The vorticity at which a superconducting ring nucleates in a uniform field

The linearized Ginzburg–Landau operator H = (−i∇ − A)² − 6r² acts on the continuum ring 2/3 < r < 1, with ψ = 0 at r = 2/3 and ∂ψ/∂r = 0 at r = 1. The field is B = 8, in the hole too, plus a line of 0.5 flux quanta at the centre, so A_φ = 0.5/r + 4r. Which angular factor e^(imφ) has the lowest level E, and what is E?

Bounds are rounded outwards (lower ones down, upper ones up). Gaps come from the printed numbers.

The enclosed flux is Φ = 0.5 + 4r² quanta, and sector m has the potential (m − Φ)²/r² − 6r². Since 41/18 ≤ Φ ≤ 4.5, any m < 2 or m > 5 has a higher potential everywhere than the nearer of those two, and can't be lowest. Put r = 2/3 + (1/3)x and call the radial function f(x). For f > 0 obeying the boundary conditions, a sector's lowest level lies within the range of Hf/f (Barta). When its numerator and denominator are expanded in x^j(1 − x)^(n − j), with n the larger degree, Hf/f is a weighted mean of the ratios of their coefficients. Numerical solutions suggest separating the sectors at 14.6.

m = 4: Hf = [−(1296 + 1296x + 324x²)f″ − (648 + 324x)f′ + (577 − 2752x − 48x² + 320x³ + 40x⁴)f]/(144 + 144x + 36x²), with f′(1) = 0.
  f = x(40 − 10x − 4x² − 8x³ + 6x⁴ − x⁵), f′ = 40 − 20x − 12x² − 32x³ + 30x⁴ − 6x⁵,
  Hf/f = (80104 + 60406x + 24588x² − 74936x³ + 18238x⁴ − 6721x⁵ − 256x⁶ + 1648x⁷ − 80x⁸ − 40x⁹)/(5760 + 4320x − 576x² − 2088x³ − 432x⁴ + 432x⁵ + 72x⁶ − 36x⁷).
The ratios are 80104/5760 ≈ 13.91, 781342/56160 ≈ 13.91, 3391580/241344 ≈ 14.05, 8517284/598680 ≈ 14.23, 13560810/942624 ≈ 14.39, 14142533/974952 ≈ 14.51, 9628572/661320 ≈ 14.56, 4110354/283356 ≈ 14.51, 993438/69552 ≈ 14.28, 102951/7452 ≈ 13.82, all below 14.6.

m = 2: Hf = [−(1296 + 1296x + 324x²)f″ − (648 + 324x)f′ − (359 + 448x − 528x² − 320x³ − 40x⁴)f]/(144 + 144x + 36x²).
  f = x(16 − 4x − 4x² + x³), f′ = 16 − 8x − 12x² + 4x³,
  Hf/f = (35728 + 22780x + 5196x² − 743x³ − 3200x⁴ − 912x⁵ + 160x⁶ + 40x⁷)/(2304 + 1728x − 576x² − 576x³ + 36x⁵).
The ratios are 35728/2304 ≈ 15.51, 272876/17856 ≈ 15.28, 892164/58176 ≈ 15.34, 1617417/103104 ≈ 15.69, 1751868/107136 ≈ 16.35, 1128978/65124 ≈ 17.34, 398520/21384 ≈ 18.64, 59049/2916 ≈ 20.25, all above 14.6.

m = 3: Hf = [−(1296 + 1296x + 324x²)f″ − (648 + 324x)f′ − (215 + 1600x − 240x² − 320x³ − 40x⁴)f]/(144 + 144x + 36x²).
  f = x(68 − 17x − 15x² − 2x³ + 5x⁴ − x⁵), f′ = 68 − 34x − 45x² − 8x³ + 25x⁴ − 6x⁵,
  Hf/f = (146084 + 93791x − 2827x² − 54442x³ − 1927x⁴ − 2081x⁵ + 1560x⁶ + 1280x⁷ − 120x⁸ − 40x⁹)/(9792 + 7344x − 2160x² − 3060x³ − 108x⁴ + 504x⁵ + 36x⁶ − 36x⁷).
The ratios are 146084/9792 ≈ 14.92, 1408547/95472 ≈ 14.75, 6006525/409104 ≈ 14.68, 14822973/1009980 ≈ 14.68, 23270934/1581228 ≈ 14.72, 24044663/1626336 ≈ 14.78, 16309533/1097964 ≈ 14.85, 6983379/468900 ≈ 14.89, 1707804/114912 ≈ 14.86, 181278/12312 ≈ 14.72, all above 14.6.

m = 5: Hf = [−(1296 + 1296x + 324x²)f″ − (648 + 324x)f′ + (2017 − 3904x − 336x² + 320x³ + 40x⁴)f]/(144 + 144x + 36x²).
  f = x(12 − 3x − x² − 2x³ + x⁴), f′ = 12 − 6x − 3x² − 8x³ + 5x⁴,
  Hf/f = (39756 − 8187x + 18947x² − 14074x³ + 1581x⁴ − 3672x⁵ − 1016x⁶ + 240x⁷ + 40x⁸)/(1728 + 1296x − 144x² − 540x³ − 180x⁴ + 72x⁵ + 36x⁶).
The ratios are 39756/1728 ≈ 23.01, 309861/15120 ≈ 20.49, 1074806/57312 ≈ 18.75, 2154017/122580 ≈ 17.57, 2711791/161280 ≈ 16.81, 2180643/133200 ≈ 16.37, 1082160/67212 ≈ 16.10, 297567/18900 ≈ 15.74, 33615/2268 ≈ 14.82, all above 14.6.

So the ground state has m = 4. Polynomials fitted to flatten Hf/f about the numerical energies, checked exactly, for it and for m = 3, which lies about 0.520 higher:
degree | E ≥ | E ≤ | m = 3 level ≥ | ≤ | E's gap/splitting | seconds
3 | 12.7 | 17.6 | 11.2 | 19.4 | 9.4 | 0.01
4 | 12.6 | 17.6 | 13.9 | 16.4 | 9.6 | 0.02
6 | 14.258 | 14.303 | 14.789 | 14.810 | 0.087 | 0.02
8 | 14.2782 | 14.2806 | 14.79876 | 14.79939 | 0.0046 | 0.03
11 | 14.2793980 | 14.2794050 | 14.7990709 | 14.7990727 | 1.3e-5 | 0.05
15 | 14.2794014811 | 14.2794014836 | 14.79907176540 | 14.79907176589 | 4.8e-9 | 0.07

The candidate sectors' lowest levels are about 17.803 (m = 2), 14.799 (m = 3), 14.279 (m = 4) and 16.227 (m = 5).

The lowest sector as B is scaled, with the flux line fixed:
factor | m | lower | upper
0.3 | 1 | 14.1589 | 14.1590
0.55 | 2 | 14.0456 | 14.0457
0.85 | 3 | 14.1534 | 14.1535
1 | 4 | 14.2794 | 14.2795
1.1 | 4 | 14.2416 | 14.2417
So E is lower at factor 0.55 than at 0.3, although the field is stronger.